The hyperfine ground state of a quantum dot with 218 nuclei

A spin 1/2, S₁, has H = Σ A S₁·I (model values, MHz) with 1 × ¹¹⁵In (I = 9/2, A = 60), 1 × ¹¹⁵In (I = 9/2, A = 50), 4 × ¹¹⁵In (I = 9/2, A = 20), 6 × ⁷¹Ga (I = 3/2, A = 6), 6 × ⁷⁵As (I = 3/2, A = 4), 100 × ⁷¹Ga (I = 3/2, A = 3) and 100 × ²⁷Al (I = 5/2, A = 1). Bound the lowest energy E₀.

Bounds are rounded outwards (lower ones down, upper ones up), term by term in the sums for δ and for the coupled state. Errors come from the printed bounds.

E₀ is at least the sum of the minima of H's parts, and for spins a ≤ b a dot product lies between −a(b+1) and ab. Nucleus by nucleus, E₀ ≥ −60×(1/2)×(9/2 + 1) − 50×(1/2)×(9/2 + 1) − 4×20×(1/2)×(9/2 + 1) − 6×6×(1/2)×(3/2 + 1) − 6×4×(1/2)×(3/2 + 1) − 100×3×(1/2)×(3/2 + 1) − 100×1×(1/2)×(5/2 + 1) = −1147.5.

Call the groups' total spins S₂ to S₈. A star of bonds has no sign problem, so by Perron–Frobenius the ground state has each at its largest size, K = 9/2 for S₂, 9/2 for S₃, 4×9/2 = 18 for S₄, 6×3/2 = 9 for S₅, 6×3/2 = 9 for S₆, 100×3/2 = 150 for S₇ and 100×5/2 = 250 for S₈. Lieb–Mattis gives its total spin, S = |9/2 + 9/2 + 18 + 9 + 9 + 150 + 250 − 1/2| = 889/2. The collinear state gives E₀ ≤ −(1/2)×(60×9/2 + 50×9/2 + 20×18 + 6×9 + 4×9 + 3×150 + 1×250) = −822.5, and group by group E₀ ≥ −60×(1/2)×(9/2 + 1) − 50×(1/2)×(9/2 + 1) − 20×(1/2)×(18 + 1) − 6×(1/2)×(9 + 1) − 4×(1/2)×(9 + 1) − 3×(1/2)×(150 + 1) − 1×(1/2)×(250 + 1) = −894.5.

Slice the couplings into nested layers, each with one coupling to a sum of spins S(…):
  10 S₁·S₂ ≥ −10×(1/2)×(9/2 + 1) = −27.5
  30 S₁·S(2,3) ≥ −30×(1/2)×(9 + 1) = −150
  14 S₁·S(2,3,4) ≥ −14×(1/2)×(27 + 1) = −196
  2 S₁·S(2,3,4,5) ≥ −2×(1/2)×(36 + 1) = −37
  S₁·S(2…6) ≥ −1×(1/2)×(45 + 1) = −23
  2 S₁·S(2…7) ≥ −2×(1/2)×(195 + 1) = −196
  S₁·S(2…8) ≥ −1×(1/2)×(445 + 1) = −223
So E₀ ≥ −852.5.

For spin 1/2 and A > 0 the ground state has every group up and the central spin down, mixed with single flip-flops. Its energy is −ΣAK/2 − δ, where the secular equation reads δ = Σ A²K/(2ΣAK + 2δ − A). Here 2ΣAK = 3290 and A²K = 60²×9/2 = 16200, 50²×9/2 = 11250, 20²×18 = 7200, 6²×9 = 324, 4²×9 = 144, 3²×150 = 1350, 1²×250 = 250. The right side falls with δ, so upper and lower bounds alternate, starting from half the largest A:
  δ ≤ 30 gives δ ≥ 16200/3290 + 11250/3300 + 7200/3330 + 324/3344 + 144/3346 + 1350/3347 + 250/3349 ≥ 4.92 + 3.4 + 2.16 + 0.09 + 0.04 + 0.4 + 0.07 = 11.08
  δ ≥ 11.08 gives δ ≤ 16200/3252.16 + 11250/3262.16 + 7200/3292.16 + 324/3306.16 + 144/3308.16 + 1350/3309.16 + 250/3311.16 ≤ 4.99 + 3.45 + 2.19 + 0.1 + 0.05 + 0.41 + 0.08 = 11.27
  δ ≤ 11.27 gives δ ≥ 16200/3252.54 + 11250/3262.54 + 7200/3292.54 + 324/3306.54 + 144/3308.54 + 1350/3309.54 + 250/3311.54 ≥ 4.98 + 3.448 + 2.186 + 0.097 + 0.043 + 0.407 + 0.075 = 11.236
  δ ≥ 11.236 gives δ ≤ 16200/3252.472 + 11250/3262.472 + 7200/3292.472 + 324/3306.472 + 144/3308.472 + 1350/3309.472 + 250/3311.472 ≤ 4.981 + 3.449 + 2.187 + 0.098 + 0.044 + 0.408 + 0.076 = 11.243
So E₀ ≥ −(3290/4 + 11.243) = −833.743, and E₀ ≤ −833.736.

From above, couple spins of sizes a and b to c (a ⊗ b → c), step by step. In a coupled state Sᵢ acts as gᵢS(X) (projection theorem), with g = 1 at first. Joining X to Y adds the energy G times the product S(X)·S(Y), where G = Σ A gᵢgⱼ over the bonds between them:
  Align S(2…7) to 195: g = 3/130 for spin 9/2, 3/65 for spin 9, 6/65 for spin 18 and 10/13 for spin 150.
  S₁ with S(2…7), 1/2 ⊗ 195 → 389/2: product (38024.75 − 0.75 − 38220)/2 = −98, G = 60×(3/130) + 50×(3/130) + 20×(6/65) + 6×(3/65) + 4×(3/65) + 3×(10/13) = 93/13, energy −9114/13; g scales by (0.75 − 98)/38024.75 = −1/391 and 392/391.
  S(1…7) with S₈, 389/2 ⊗ 250 → 889/2: product (198024.75 − 38024.75 − 62750)/2 = 48625, G = 1×(−1/391) = −1/391, energy < −124.36.
So E₀ ≤ −9114/13 − 124.36 < −825.43, with S = 889/2.

Diagonalizing 8 states certifies −833.7409 ≤ E₀ ≤ −833.7408 MHz. Measured from the upper end, and relative to the 11.2408 that it gains below the collinear state, the errors are 2791% for nuclei, 541% for groups, 167% for layers, 0.020% for δ's lower bound on E₀ and 74% for the coupled state. At total Sᶻ = 889/2, ⟨Sᶻ⟩ ≈ −0.493 for S₁, 4.497 for S₂, 4.498 for S₃, 17.999 for S₄, 9.000 for S₅, 9.000 for S₆, 150.000 for S₇ and 250.000 for S₈, which add up to it apart from rounding.